The bottom of a frustrated band on an infinite decorated chain of four sites per cell

The operator cᵢ† puts a particle on site i. H is the sum of h over all shifts of the site numbers by multiples of 4. Enclose the lowest one-particle energy E₀ for
  (a) h = (c₁†c₂ + 2c₂†c₄ + c₃†c₄ + c₃†c₅ + 2c₄†c₅ + c₄†c₈ + h.c.) + 2c₁†c₁ + 2c₂†c₂ + 2c₃†c₃ + 2c₄†c₄
  (b) h = (−2c₁†c₂ − 2c₂†c₄ − 2c₃†c₄ + c₃†c₅ − c₄†c₅ + c₄†c₈ + h.c.) − c₁†c₁ + 2c₂†c₂ − c₃†c₃ + c₄†c₄
  (c) h = (−c₁†c₂ − c₂†c₄ + 2c₃†c₄ + c₃†c₅ + c₄†c₅ + 2c₄†c₈ + h.c.) − c₃†c₃ − c₄†c₄
  (d) h = (−2c₁†c₂ + c₂†c₄ + c₃†c₄ + 2c₃†c₅ + c₄†c₅ + c₄†c₈ + h.c.) + 2c₁†c₁ + 2c₄†c₄

Bounds are rounded outwards (lower ones down, upper ones up). Percentages come from the rounded numbers as printed.

(a) For amplitudes that gain a phase z = exp(ik) per cell, H becomes
  [2, 1, z⁻¹, 2z⁻¹]
  [1, 2, 0, 2]
  [z, 0, 2, 1]
  [2z, 2, 1, 2 + z + z⁻¹]
Making every hopping negative can only lower E₀, as replacing ψ by |ψ| shows. The least ratio Hψ/ψ of any positive ψ is then a lower bound (Barta). With all hoppings negative and z = 1, (5, 5, 3, 8) goes to (−14, −11, −7, −23), so E₀ ≥ −23/8 ≥ −2.88.

With the true signs, and x = cos k in [−1, 1], the leading minors of H + 2.4 are
  4.4
  18.36
  76.384
  183.968x + 184.4496 ≥ 0.4816, least at x = −1
The last is never negative and the others are positive, so by Sylvester's criterion E₀ ≥ −2.4. But det(H + 2.3) = 172.214x + 160.6901 is −11.5239 at x = −1, so a level lies below −2.3.

Hence −2.4 ≤ E₀ ≤ −2.3, a gap of 2.3% of the upper bound's depth below the spectrum's mean (at 2). Numerically (uncertified) E₀ ≈ −2.3962, so the upper bound has 96% of the slack.

(b) Now H(z) is
  [−1, −2, z⁻¹, −z⁻¹]
  [−2, 2, 0, −2]
  [z, 0, −1, −2]
  [−z, −2, −2, 1 + z + z⁻¹]
With all hoppings negative and z = 1, (6, 4, 6, 7) goes to (−27, −18, −26, −33), so E₀ ≥ −33/7 ≥ −4.72.

With the true signs, the leading minors of H + 3.6 are
  2.6
  10.56
  21.856
  38.912x + 43.0976 ≥ 4.1856, least at x = −1
So E₀ ≥ −3.6. But det(H + 3.5) = 33.75x + 33.1875 is −0.5625 at x = −1, so a level lies below −3.5.

Hence −3.6 ≤ E₀ ≤ −3.5, a gap of 2.7% of the upper bound's depth below the spectrum's mean (at 1/4). Numerically E₀ ≈ −3.5130, so the lower bound has 87% of the slack.

(c) Now H(z) is
  [0, −1, z⁻¹, z⁻¹]
  [−1, 0, 0, −1]
  [z, 0, −1, 2]
  [z, −1, 2, −1 + 2z + 2z⁻¹]
With all hoppings negative and z = 1, (2, 2, 3, 7) goes to (−12, −9, −19, −45), so E₀ ≥ −45/7 ≥ −6.43.

With the true signs, the leading minors of H + 6.1 are
  6.1
  36.21
  178.571
  720.484x + 729.0521 ≥ 8.5681, least at x = −1
So E₀ ≥ −6.1. But det(H + 6) = 682x + 670 is −12 at x = −1, so a level lies below −6.

Hence −6.1 ≤ E₀ ≤ −6, a gap of 1.8% of the upper bound's depth below the spectrum's mean (at −1/2). Numerically E₀ ≈ −6.0596, so the upper bound has 60% of the slack.

(d) Now H(z) is
  [2, −2, 2z⁻¹, z⁻¹]
  [−2, 0, 0, 1]
  [2z, 0, 0, 1]
  [z, 1, 1, 2 + z + z⁻¹]
With all hoppings negative and z = 1, (1, 1, 1, 1) goes to (−3, −3, −3, −3), so E₀ ≥ −3.

With the true signs, the leading minors of H + 2.2 are
  4.2
  5.24
  2.728
  4.656x + 4.9376 ≥ 0.2816, least at x = −1
So E₀ ≥ −2.2. But det(H + 2.1) = 2.162x + 0.0221 is −2.1399 at x = −1, so a level lies below −2.1.

Hence −2.2 ≤ E₀ ≤ −2.1, a gap of 3.2% of the upper bound's depth below the spectrum's mean (at 1). Numerically E₀ ≈ −2.1895, so the upper bound has 90% of the slack.